He₂³⁺ at a bond length of 1 in a spheroidal cavity: bounding the mean distance from a nucleus from both sides by a moment bootstrap

An electron moves around two fixed nuclei on the z axis: A, of charge 2, at z = −0.5, and B, of charge 2, at z = 0.5. Its distances are a from A and b from B. A hard wall confines it to a + b ≤ 2. E is the ground-state energy. In atomic units, without the constant Coulomb energy between A and B,
  H = −∇²/2 + V, with V = −2/a − 2/b.
Take it as known from a trial state that E ≤ −2.0378. The trial state's other means are not bounds, however. The task is to bound the mean distance from a nucleus in the exact state, without a basis set.

Use the prolate spheroidal coordinates λ = a + b and μ = a − b, and let p = λ² − μ², so that 1 ≤ λ ≤ 2, −1 ≤ μ ≤ 1 and V = −8λ/p. The lowest state is unique and has no nodes, so it is a function of λ and μ that is even in μ. With Δ = ∇²,
  |∇λ|² = 4(λ² − 1)/p, |∇μ|² = 4(1 − μ²)/p, ∇λ·∇μ = 0, Δλ = 8λ/p, Δμ = −8μ/p.
The quantity to bound is the mean of O = λ/2. In the trial state, which comes from a large variational calculation, this mean is about 0.637 (computed).

Let ψ be the lowest state, ⟨X⟩ the mean of X with weight |ψ|², and g = ∇ ln ψ. For any function f, ⟨f(H − E)⟩ = 0, which after integrating by parts reads
  ⟨f|g|²/2 + f(V − E) − Δf/4⟩ = 0.
For any vector field Y, integrating by parts gives
  ⟨Y·g + div Y/2⟩ = 0,
where div(h∇v) = ∇h·∇v + hΔv. Here Y and ∇f must stay bounded near the charges, have no jumps, and grow at most like a power, so that no boundary term is left. The bootstrap keeps a few of these identities, forgets that they come from a wave function, and allows any probability distribution of the configuration and of g that satisfies them. The bound is the most extreme mean of any allowed distribution. An identity that this distribution already satisfies can't improve it alone. One that it violates may not either, if other distributions tie with it. To prove a bound, add the identities with multipliers, so that f and Y become sums. Completing the square in g gives
  ⟨f(V − E) − Δf/4 + div Y/2 − |Y|²/(2f)⟩ ≤ 0, provided that f ≥ 0.
As f ≥ 0, this stays true with E raised to −2.0378. Call the function in these brackets U. Then if O + U ≥ C everywhere, ⟨O⟩ ≥ C, and if O − U ≤ C everywhere, ⟨O⟩ ≤ C. “Proved” means that this was verified rigorously for all configurations by Bernstein subdivision. Proved bounds are rounded outwards. Limits are for ε → 0⁺, and a vanishing probability can still add to a mean that is large there. The distributions are rounded, so they meet even the kept identities only to within about 3% of their terms.

Each round scans a list of 26 simple identities for single additions, taking each f with its matching Y. It also looks for groups, by adding all the identities up to some degree and, if they gain, dropping the least useful in turn. It sets aside additions that gain too little, are numerically doubtful, or would bring more than 6 new identities or 14 in all. Of the rest it keeps the one with the largest estimate of ln(old gap/new gap)/(n + 1), even if another has a better bound. Here n is the number of identities added, and the gap is to the trial state's mean of O. Any other additions shown are picked afterwards, and only if their bounds are worse and don't nearly tie. The tests on the distributions also come afterwards, and play no part in the choice.

First the lower bound. Start with (1) and (2):
  (1) f = 1: ⟨|g|²⟩/2 − 8⟨λ/p⟩ − E = 0.
  (2) Y = ∇λ: ⟨∇λ·g⟩ + 4⟨λ/p⟩ = 0.
With f = 0.007 and Y = 0.025∇λ, ⟨O⟩ ≥ 0.555 is proved.
The allowed distribution with the smallest ⟨O⟩ is about this one (computed), which no wave function has:
  probability 0.55 at λ = 1.206, μ = 1 (on the axis, 0.10 from B), with g = −3.57∇λ
  probability 0.45 at λ = 1, μ = 0 (between A and B, in the midplane), with g = −3.57∇λ

Round 1. Some of the candidate identities, tested on this distribution with E = −2.0378:
  (3) Y = μ∇μ: ⟨μ∇μ·g⟩ + 2⟨1/p⟩ − 6⟨μ²/p⟩ = 0.
    Here the left side is 0 + 3.32 − 7.26 ≈ −3.94.
  (4) f = λ: ⟨λ|g|²⟩/2 − 2⟨λ/p⟩ − 8⟨λ²/p⟩ − E⟨λ⟩ = 0.
    Here the left side is 16.9 − 3.8 − 17.7 + 2.3 ≈ −2.3.
  (5) Y = λ∇λ: ⟨λ∇λ·g⟩ + 6⟨λ²/p⟩ − 2⟨1/p⟩ = 0.
    Here the left side is −9.5 + 13.3 − 3.3 ≈ 0.5.
  (6) Y = μ²∇λ: ⟨μ²∇λ·g⟩ + 4⟨λμ²/p⟩ = 0.
    Here the left side is −7.85 + 5.84 ≈ −2.01.
  (7) Y = λμ∇μ: ⟨λμ∇μ·g⟩ + 2⟨λ/p⟩ − 6⟨λμ²/p⟩ = 0.
    Here the left side is 0 + 3.82 − 8.76 ≈ −4.94.
Adding identities to those kept so far would give (computed):
  (3): ⟨O⟩ ≥ 0.574
  (6): ⟨O⟩ ≥ 0.570
  (3), (4) and (5): ⟨O⟩ ≥ 0.598
  (7): ⟨O⟩ ≥ 0.576
Keep (3), (4) and (5). Leaving one of them out would give, for example (computed):
  (4) and (5) alone: ⟨O⟩ ≥ 0.581
  (3) and (5) alone: ⟨O⟩ ≥ 0.576
  (3) and (4) alone: ⟨O⟩ ≥ 0.588
With f = 0.0676 − 0.03λ and Y = (0.103 − 0.03λ)∇λ − 0.013μ∇μ, ⟨O⟩ ≥ 0.596 is proved.

Round 2. Some of the candidate identities:
  (8) f = λμ²: ⟨λμ²|g|²⟩/2 − 2⟨λ/p⟩ + 4⟨λμ²/p⟩ − 8⟨λ²μ²/p⟩ − E⟨λμ²⟩ = 0.
  (9) Y = λμ²∇λ: ⟨λμ²∇λ·g⟩ + 6⟨λ²μ²/p⟩ − 2⟨μ²/p⟩ = 0.
Adding identities to those kept so far would give (computed):
  (8) and (9): ⟨O⟩ ≥ 0.610
  (7): ⟨O⟩ ≥ 0.612
Keep (7). With f = 0.0424 − 0.015λ and Y = (0.06 − 0.0005λ)∇λ + (0.078μ − 0.07λμ)∇μ, ⟨O⟩ ≥ 0.611 is proved.
The allowed distribution with the smallest ⟨O⟩ is about this one (computed), which no wave function has:
  probability 0.59 at λ = 1.144, μ = 0 (in the midplane), with g = −2.35∇λ
  probability 0.34 at λ = 1.204, μ = 0.85 (0.18 from B), with g = −2.44∇λ + 0.22∇μ
  probability 0.07 at λ = 2, μ = 0.7 (at the wall, 0.65 from B), with g = −4.76∇λ + 3.5∇μ

Round 3. Some of the candidate identities, tested on this distribution with E = −2.0378:
  (10) Y = λ³∇λ: ⟨λ³∇λ·g⟩ + 10⟨λ⁴/p⟩ − 6⟨λ²/p⟩ = 0.
    Here the left side is −14.7 + 20.7 − 8.1 ≈ −2.1.
  (11) f = μ²: ⟨μ²|g|²⟩/2 − 2⟨1/p⟩ + 6⟨μ²/p⟩ − 8⟨λμ²/p⟩ − E⟨μ²⟩ = 0.
    Here the left side is 3.27 − 1.88 + 2.09 − 3.41 + 0.57 ≈ 0.64.
  (6) as above.
    Here the left side is −2.04 + 1.71 ≈ −0.33.
Adding identities to those kept so far would give (computed):
  (10): ⟨O⟩ ≥ 0.6256
  (6) and (11): ⟨O⟩ ≥ 0.6134
  (6): ⟨O⟩ ≥ 0.6130
Keep (10). With f = 0.06485 − 0.03λ and Y = (0.044 + 0.03λ − 0.01λ³)∇λ + (0.0786μ − 0.07λμ)∇μ, ⟨O⟩ ≥ 0.6252 is proved.
The allowed distribution with the smallest ⟨O⟩ is about this one (computed), which no wave function has:
  probability 0.626 at λ = 1.338, μ = 0.74 (0.30 from B), with g = −2.44∇λ + 0.45∇μ
  probability 0.27 at λ = 1, μ = 0.5 (between A and B, 0.25 from B), with g = −1.84∇λ − 0.12∇μ
  probability 0.069 at λ = 1.05, μ = 0 (in the midplane), with g = −1.92∇λ
  probability 0.035 at λ = 2, μ = 0.7 (at the wall, 0.65 from B), with g = −4.95∇λ + 8.86∇μ

Round 4. Some of the candidate identities, tested on this distribution with E = −2.0378:
  (12) f = λ³: ⟨λ³|g|²⟩/2 + 6⟨λ/p⟩ − 12⟨λ³/p⟩ − 8⟨λ⁴/p⟩ − E⟨λ³⟩ = 0.
    Here the left side is 29.8 + 6.7 − 20.6 − 17.7 + 4.3 ≈ 2.5.
  (6) as above.
    Here the left side is −2.42 + 1.88 ≈ −0.54.
Adding identities to those kept so far would give (computed):
  (12): ⟨O⟩ ≥ 0.6287
  (6): ⟨O⟩ ≥ 0.6282
Keep (12). With f = 0.09727 − 0.063λ + 0.004λ³ and Y = (0.069 − 0.003λ − 0.006λ³)∇λ + (0.0721μ − 0.064λμ)∇μ, ⟨O⟩ ≥ 0.6283 is proved.

Now the upper bound. Start with (1) and (2).
These alone give nothing beyond the range of O itself (computed).

Round 1. Some of the candidate identities:
  (13) f = λ²: ⟨λ²|g|²⟩/2 + 2⟨1/p⟩ − 6⟨λ²/p⟩ − 8⟨λ³/p⟩ − E⟨λ²⟩ = 0.
  (14) Y = λ²∇λ: ⟨λ²∇λ·g⟩ + 8⟨λ³/p⟩ − 4⟨λ/p⟩ = 0.
Adding identities to those kept so far would give (computed):
  (13) and (14): no gain (meaning under about 1% of what is left to gain)
  (3): no gain
  (3), (4), (5) and (13): ⟨O⟩ ≤ 0.77
Keep (3), (4), (5) and (13). Leaving one of them out would give, for example (computed):
  (3), (4) and (13) alone: ⟨O⟩ ≤ 0.84
  (3), (4) and (5) alone: ⟨O⟩ ≤ 0.99
With f = −0.267 + 0.416λ − 0.14λ² and Y = (0.13 − 0.06λ)∇λ − 0.04μ∇μ, ⟨O⟩ ≤ 0.78 is proved.

Round 2. Adding identities to those kept so far would give (computed):
  (10) and (12): ⟨O⟩ ≤ 0.727
  (9): ⟨O⟩ ≤ 0.765
  (6): ⟨O⟩ ≤ 0.762
  (14): ⟨O⟩ ≤ 0.768
Keep (10) and (12). Leaving one of them out would give, for example (computed):
  (10) alone: ⟨O⟩ ≤ 0.766
  (12) alone: ⟨O⟩ ≤ 0.735
With f = 0.2174 − 0.585λ + 0.5λ² − 0.13λ³ and Y = (−0.146 + 0.17λ − 0.02λ³)∇λ − 0.014μ∇μ, ⟨O⟩ ≤ 0.729 is proved.

Round 3. Adding identities to those kept so far would give (computed):
  (6) and (11): ⟨O⟩ ≤ 0.704
Keep (6) and (11). Leaving one of them out would give, for example (computed):
  (11) alone: ⟨O⟩ ≤ 0.724
With f = 0.2394 − 0.658λ + 0.57λ² + 0.01μ² − 0.15λ³ and Y = (−0.273 + 0.29λ + 0.036μ² − 0.036λ³)∇λ − 0.012μ∇μ, ⟨O⟩ ≤ 0.707 is proved.
One more round was tried, but did not end in a better proved bound.

Together, 0.6283 ≤ ⟨O⟩ ≤ 0.707.